A moment hierarchy for Mn₁₂ as a cubane inside an eight-membered ring

Sites 1, 2, 3, 4 are Mn⁴⁺ (s = 3/2); sites 5…12 are Mn³⁺ (s = 2). H = Σ J Sᵢ·Sⱼ over 26 bonds (model values, cm⁻¹):
J = 90 on 1–5, 2–7, 3–9, 4–11
J = 40 on 1–6, 1–12, 2–6, 2–8, 3–8, 3–10, 4–10, 4–12
J = 10 on 5–6, 5–12, 6–7, 7–8, 8–9, 9–10, 10–11, 11–12
J = −5 on 1–2, 1–3, 1–4, 2–3, 2–4, 3–4
It has 1.0×10⁸ states and 8 site symmetries. Enclose its ground-state energy E₀.

Bounds, including those in the coupled state's steps, are rounded outwards (lower ones down, upper ones up). Gaps and percentages come from the printed bounds.

Luttinger–Tisza. As a matrix, J + diag(μ) ⪰ 0 for μ = 230.1 on {1,2,3,4}, 51.2 on {5,7,9,11} and 43.3 on {6,8,10,12}. Then H + ½Σ μSᵢ² is a sum of squares, and E₀ ≥ −½Σ μ s(s+1) = −½(4×230.1×3.75 + 4×51.2×6 + 4×43.3×6) ≥ −2859.8. With s² instead, unentangled states have ⟨H⟩ ≥ −1791.5.

Or split H into solvable pieces and their symmetry images, and add up the minima. S(A) sums the spins on the sites A:
  30 S₁·S(5,6) ≥ −30×(3/2)×(4 + 1) = −225 [8 images]
  5 S(1,5,6)² ≥ 5×(1/2)×(3/2) = 3.75 [8 images]
  −5 S₁·S₂ ≥ −5×(3/2)×(3/2) = −11.25; likewise S₁·S₄, S₂·S₃ and S₃·S₄
  −5 S₁·S₃ ≥ −5×(3/2)×(3/2) = −11.25; likewise S₂·S₄
  10 S₁·S₅ ≥ −10×(3/2)×(2 + 1) = −45; likewise S₂·S₇, S₃·S₉ and S₄·S₁₁
Pairs in several pieces get their full J: 2×30 + 3×10 = 90 on 1–5; 30 + 10 = 40 on 1–6 (and pairs equivalent by symmetry). Subtract the squares' s(s+1) terms, 40×3.75 + 80×6 = 630. So E₀ ≥ −8×225 + 8×3.75 − 4×11.25 − 2×11.25 − 4×45 − 630 = −2647.5. Luttinger–Tisza's optimum would make 30 S₁·S(5,6) ≈ −285, below its minimum.

From above, couple spins of sizes a and b to c (a ⊗ b → c), step by step. In a coupled state Sᵢ acts as gᵢS(A) (projection theorem), with g = 1 at first. Joining A to B adds the energy K times the product S(A)·S(B), where K = Σ J gᵢgⱼ over the bonds between them:
  Align S(5,6) to 4: g = 1/2, inner bonds 10×4 = 40.
  Align S(8,9) to 4: g = 1/2, inner bonds 10×4 = 40.
  Align S(10,11,12) to 6: g = 1/3, inner bonds 2×10×4 = 80.
  S₁ with S(5,6), 3/2 ⊗ 4 → 5/2: product (8.75 − 3.75 − 20)/2 = −7.5, K = 90×(1/2) + 40×(1/2) = 65, energy −487.5; g scales by (3.75 − 7.5)/8.75 = −3/7 and 10/7.
  S(1,5,6) with S₇, 5/2 ⊗ 2 → 9/2: product (24.75 − 8.75 − 6)/2 = 5, K = 10×(5/7) = 50/7, energy 250/7; g scales by (8.75 + 5)/24.75 = 5/9 and 4/9.
  S₄ with S(10,11,12), 3/2 ⊗ 6 → 9/2: product (24.75 − 3.75 − 42)/2 = −10.5, K = 2×40×(1/3) + 90×(1/3) = 170/3, energy −595; g scales by (3.75 − 10.5)/24.75 = −3/11 and 14/11.
  S₃ with S(8,9), 3/2 ⊗ 4 → 5/2: product (8.75 − 3.75 − 20)/2 = −7.5, K = 40×(1/2) + 90×(1/2) = 65, energy −487.5; g scales by (3.75 − 7.5)/8.75 = −3/7 and 10/7.
  S(1,5,6,7) with S(3,8,9), 9/2 ⊗ 5/2 → 7: product (56 − 24.75 − 8.75)/2 = 11.25, K = −5×(−3/7)×(−5/21) + 10×(4/9)×(5/7) = 1175/441, energy 5875/196; g scales by (24.75 + 11.25)/56 = 9/14 and 5/14.
  S(1,3,5…9) with S₂, 7 ⊗ 3/2 → 11/2: product (35.75 − 56 − 3.75)/2 = −12, K = −2×5×(−15/98) + 2×40×(25/98) + 90×(2/7) = 2335/49, energy −28020/49; g scales by (56 − 12)/35.75 = 16/13 and −3/13.
  S(1,2,3,5…9) with S(4,10,11,12), 11/2 ⊗ 9/2 → 10: product (110 − 35.75 − 24.75)/2 = 24.75, K = −2×5×(−3/11)×(−120/637) + 2×40×(−120/637)×(14/33) − 5×(−3/11)×(−3/13) + 2×10×(200/637)×(14/33) < −4.558, energy < −112.8.
So E₀ ≤ 2×40 + 80 − 2×487.5 + 250/7 − 595 + 5875/196 − 28020/49 − 112.8 < −2028.9, with S = 10.

Matrix-product states of spin 10 keeping 10, 30 and 100 multiplets (3 s) certify E₀ ≤ −2160.9, −2161.212 and −2161.215. From below, minimize ⟨H⟩ over moments that obey ⟨O†O⟩ ≥ 0 for O in a growing span of operators, and two commutator conditions that any ground state meets. Quadratics are Sᵢ·Sⱼ, Sᵢ×Sⱼ and the symmetric traceless tensors SᵢᵃSⱼᵇ (also with i = j). Gaps are relative to the best trial energy, −2161.215:
  the identity and the 12 spins, which is Luttinger–Tisza with the best μ (13 moments, <0.1 s): E₀ ≥ −2858.1, gap 32%
  + quadratics on the 26 bonds (163 moments, 0.2 s): E₀ ≥ −2168.4, gap 0.33%
  + quadratics on 54 pairs within distance 2 (320 moments, 0.7 s): E₀ ≥ −2165.2, gap 0.18%
  + quadratics on all 66 pairs (330 moments, 1 s): E₀ ≥ −2164.4, gap 0.15%
  + ⟨[H, Sᵢ·Sⱼ×Sₖ]⟩ = 0 (330 moments, 1 s): E₀ ≥ −2164.2, gap 0.14%
  + ⟨[O†, [H, O]]⟩ ≥ 0 (330 moments, 4 s): E₀ ≥ −2164.0, gap 0.13%
  + Sᵢ(Sⱼ·Sₖ) and Sᵢ·Sⱼ×Sₖ on connected sites (2624 moments, 29 s): E₀ ≥ −2161.296, gap 0.0037%
So −180.1080 ≤ E₀/12 ≤ −180.1012. Entanglement gains at least −1791.5 + 2161.215 = 369.715 cm⁻¹, and the enclosure's width, 0.081, is 0.022% of that.

The quadratics gain 693.7 in reaching −2164.4. That bound falls to −2213.9 (7% of the gain lost) without Sᵢ·Sⱼ, falls to −2551.4 (56% of the gain lost) without Sᵢ×Sⱼ and barely changes without the tensors.

Uncertified mean ⟨Sᵢ·Sⱼ⟩ in the last relaxation (trial state in brackets), for 50 of the 66 pairs:
  distance 1: 1.63 (1.63) on 4 pairs like 1–2, 1.53 (1.53) on 2 pairs like 1–3, −3.99 (−3.99) on 4 pairs like 1–5, −3.06 (−3.06) on 8 pairs like 1–6, 3.79 (3.79) on 8 pairs like 5–6
  distance 2: −2.28 (−2.28) on 8 pairs like 1–7, −2.42 (−2.42) on 8 pairs like 1–8
  distance 3: 3.49 (3.49) on 8 pairs like 5–8
The pieces' gap of 23% arises as the trial state's unrounded correlations give 30 S₁·S(5,6) ≈ −212 against −225, 5 S(1,5,6)² ≈ 46 against 3.75, −5 S₁·S₂ ≈ −8.2 against −11.25, −5 S₁·S₃ ≈ −7.7 against −11.25 and 10 S₁·S₅ ≈ −39.9 against −45.

With ⟨H⟩ at most the trial energy, quadratics and commutators certify that in any ground state ⟨Sᵢ·Sⱼ⟩, averaged over the 8 pairs like 5–6, is in [3.71, 3.81], out of [−6, 4]. Likewise 107.6 ≤ S(S+1) ≤ 110.6, so the total spin is 10.